Weighted clusters for the transverse-field Ising antiferromagnet on the J₁–J₂ face-centred cubic lattice, J = (1, 1), h = 4

Spins 1/2 with Pauli matrices X, Y, Z sit on the infinite J₁–J₂ face-centred cubic lattice. Its 3D cell has one site (A), and A(1,0,0) is A shifted by (1,0,0) cells. Each cell's nine bonds form two symmetry classes:
class 1, J₁ = 1: A–A(1,0,0), A–A(0,1,0), A–A(0,0,1), A–A(1,−1,0), A–A(1,0,1), A–A(0,1,1) (first neighbours, making a connected net)
class 2, J₂ = 1: A–A(1,1,1), A–A(1,−1,1), A–A(1,−1,−1) (second neighbours, making separate nets)
H = Σ J ZᵢZⱼ − h Σ Xᵢ counts each bond once, with h = 4. Bound the ground-state energy per site, e.

Bounds are rounded outwards (lower ones down, upper ones up). Unless stated otherwise, gaps and percentages come from the printed numbers.

Let z₁, z₂ be the means of ⟨ZZ⟩ over each class and x that of ⟨X⟩ over the sites. Then e = 6z₁ + 3z₂ − 4x. A site's X term anticommutes with its half of its bonds, of norm 9. Their squares add, so e ≥ −√(4² + 9²) ≥ −9.8489.

Any state bounds e from above. These repeat a unit along the given cell vectors, perhaps with commuting or disjoint gates on top, so that interval arithmetic can evaluate them on the infinite lattice.
optimized unit | repeated by | e ≤
two unentangled spins | (1,0,0) (0,1,2) (0,1,0) | −4.3333
two spins with 18 commuting gates exp(−iθSᶻSᶻ), one a bond, in local axes | (1,0,0) (0,1,2) (0,1,0) | −4.4110
one 16-site cluster | (3,−1,0) (1,−2,1) (0,2,2) | −4.3645
one 16-site cluster joined by four 4-site gates | (3,−1,0) (1,−2,1) (0,2,2) | −4.3812

For Anderson's cluster bound, spread one cell's total couplings, 6 for z₁, 3 for z₂ and −4 for x, over the matching terms in a cluster, to make an operator W. Averaged over its symmetry copies, ⟨W⟩ = e in the ground state, so e ≥ λ for its lowest eigenvalue λ. The weights can be tuned, and other terms added with weights that cancel over equivalent places, since neither changes that average. These are six of 50 clusters tried with tuned weights, each the best trade-off of bound and simplicity in its size range, except V, picked as a weaker contrast:
I, a 5-site simplex: A, A(1,0,0), A(0,0,−1), A(1,−1,0), A(0,−1,−1)
II, a 6-site simplex with one of its 38 neighbours: A, A(1,0,0), A(0,0,−1), A(1,−1,0), A(0,−1,−1), A(1,−1,−1), A(−1,−2,−2)
III, a tetrahedron with five of its 38 neighbours: A, A(1,0,0), A(0,−1,−1), A(1,−1,−1), A(−1,−2,−2), A(0,0,−1), A(1,−1,0), A(−1,−1,−1), A(0,−2,−2)
IV, a 6-site simplex with five of its 38 neighbours: A, A(1,0,0), A(0,0,−1), A(1,−1,0), A(0,−1,−1), A(1,−1,−1), A(−1,−2,−2), A(−1,−1,−1), A(0,−2,−1), A(−1,−1,−2), A(0,−2,−2)
V, a class-2 square with five of its 49 neighbours and two further sites: A, A(1,1,1), A(2,0,0), A(1,−1,−1), A(1,0,0), A(0,1,−1), A(2,−1,1), A(0,1,1), A(0,−1,−1), A(2,1,1), A(2,−1,−1)
VI, a tetrahedron with ten of its 38 neighbours: A, A(1,0,0), A(0,−1,−1), A(1,−1,−1), A(0,0,−1), A(1,−1,0), A(−1,0,0), A(2,0,0), A(0,1,1), A(1,1,1), A(−1,−1,−1), A(2,−1,−1), A(0,−2,−2), A(1,−2,−2)

The table has certified lower bounds on e, with the number of free weights in brackets. The gap is from a row's best bound to the best trial state's energy, relative to that energy's magnitude, 4.4110.
cluster | sites | bonds by class | equal weights | tuned weights | added pair terms | added three-site terms | gap | seconds
I | 5 | 8+2 | −5.3471 | −5.1834 (2) | −5.1169 (4) | −5.0965 (11) | 16% | 0.2
II | 7 | 12+4 | −5.0779 | −4.9403 (7) | −4.8679 (15) | −4.8646 (41) | 10% | 0.8
III | 9 | 16+7 | −5.0145 | −4.8714 (16) | −4.8041 (44) | −4.7972 (206) | 8.8% | 23
IV | 11 | 24+10 | −4.9000 | −4.8354 (6) | −4.7956 (14) | −4.7906 (52) | 8.6% | 7
V | 11 | 12+10 | −5.4659 | −4.9871 (6) | −4.9331 (21) | −4.9213 (81) | 12% | 23
VI | 14 | 24+15 | −4.9764 | −4.7562 (8) | −4.6701 (23) | not run | 5.9% | 45
On VI, tuned weights close 39% of the gap from −4.9764 and added pair terms 15%. The 9 sites of III beat the 11 of V by 0.1241.

Number the sites of VI from 1 to 14. Each row's terms share its weight evenly.
for | terms | equal weight | mean in a ground state of that W | tuned weight
z₁ | 1–2, 1–3, 2–4, 3–4 | 1 | −0.001 | 2.24
z₁ | 1–5, 1–6, 2–5, 2–6, 3–5, 3–6, 4–5, 4–6 | 2 | −0.202 | 2.3
z₁ | 1–7, 1–9, 2–8, 2–10, 3–11, 3–13, 4–12, 4–14 | 2 | −0.155 | 1.14
z₁ | 7–11, 8–12, 9–10, 13–14 | 1 | −0.211 | 0.32
z₂ | 1–4, 2–3 | 0.4 | −0.152 | 1.27
z₂ | 1–10, 1–11, 2–9, 2–12, 3–7, 3–14, 4–8, 4–13 | 1.6 | −0.242 | 1.49
z₂ | 5–6 | 0.2 | 0.088 | 0.17
z₂ | 7–9, 8–10, 11–13, 12–14 | 0.8 | −0.307 | 0.07
x | 1, 2, 3, 4 | −8/7 | 0.815 | −3.41
x | 5, 6 | −4/7 | 0.876 | −0.11
x | 7, 8, 9, 10, 11, 12, 13, 14 | −16/7 | 0.850 | −0.48
Equal weights let z₁ be −0.211 on 7–11 but −0.001 on the equivalent 1–2. Tuning gives these two terms the weights 0.080 and 0.56, and both means become −0.078 in a mixture of the tuned W's lowest states. With these rounded weights, interval Cholesky factorization proves W ≥ −4.7562, so e ≥ −4.7562.

That optimum still tells apart operators that the lattice makes equivalent. Added terms equalize the sets (a), (b) and (c) in turn, each the best of up to four tried, using seven of the 15 further free weights.
set | added terms | mean just before its turn | weight
(a) | Y₁Y₂, Y₁Y₃, Y₃Y₄, Y₂Y₄ | 0.172 | 1.26
(a) | Y₁Y₆, Y₃Y₅, Y₃Y₆, Y₄Y₆, Y₁Y₅, Y₂Y₅, Y₄Y₅, Y₂Y₆ | 0.132 | −0.194
(a) | Y₁Y₉, Y₂Y₈, Y₂Y₁₀, Y₄Y₁₂, Y₁Y₇, Y₃Y₁₁, Y₃Y₁₃, Y₄Y₁₄ | 0.092 | −1.053
(a) | Y₉Y₁₀, Y₇Y₁₁, Y₈Y₁₂, Y₁₃Y₁₄ | 0.180 | −0.013
(b) | Y₁Y₄, Y₂Y₃ | 0.213 | 0.522
(b) | Y₁Y₁₀, Y₂Y₁₂, Y₃Y₁₄, Y₄Y₈, Y₃Y₇, Y₂Y₉, Y₁Y₁₁, Y₄Y₁₃ | 0.147 | −0.606
(b) | Y₅Y₆ | 0.434 | 0.003
(b) | Y₇Y₉, Y₈Y₁₀, Y₁₁Y₁₃, Y₁₂Y₁₄ | 0.202 | 0.081
(c) | Y₁Y₁₂, Y₁Y₁₄, Y₃Y₈, Y₃Y₁₀, Y₄Y₇, Y₄Y₉, Y₂Y₁₁, Y₂Y₁₃ | −0.076 | −0.124
(c) | Y₇Y₁₀, Y₇Y₁₃, Y₈Y₉, Y₁₀Y₁₂, Y₉Y₁₁, Y₁₁Y₁₄, Y₁₂Y₁₃, Y₈Y₁₄ | 0.076 | 0.124
The eleven earlier weights are now 3.887, 2.608, −0.358, −0.137, 2.15, 0.683, 0.092, 0.075, −3.75, 0.019, −0.269. With this rounding, W ≥ −4.6750, so e ≥ −4.6750, a gain of 0.0812. With unrounded weights, the three steps bring 64%, 27% and 8% of the gain (99% in all, owing to rounding). The table's −4.6701 comes from a separate certificate, with all 23 free weights tuned to seven decimals.

The best lower bound is the table's entry for VI with added pair terms, whose certificate isn't printed. So −4.6701 ≤ e ≤ −4.4110, which is 0.0777 to 0.3368 below the unentangled state's −4.3333.
uncertified mean | optimum of cluster VI | best trial state | difference × coefficient in e
z₁ | −0.0529 | −0.0174 | 0.2130
z₂ | −0.3257 | −0.4429 | −0.3516
x | 0.8439 | 0.7445 | 0.3976
The last column adds up to 0.2590, which differs from cluster VI's gap of 0.2591 owing to rounding.

Retuning cluster IV, without added terms, at other values of h gives these bounds, beside its uncertified means:
h | e ≥ | z₁ | z₂ | x
1 | −3.0878 | −0.001 | −0.97 | 0.18
2 | −3.4086 | −0.01 | −0.79 | 0.48
3 | −4.0359 | −0.04 | −0.51 | 0.74
5 | −5.7056 | −0.06 | −0.30 | 0.89
6 | −6.6125 | −0.06 | −0.25 | 0.92
8 | −8.4857 | −0.05 | −0.19 | 0.95
Used as a trial state at another h, the original ground state has energy e + (−x)(h − 4), which can't be below that row's bound. Since e ≤ −4.4110, h = 2 gives x ≥ (−3.4086 + 4.4110)/2 ≥ 0.501.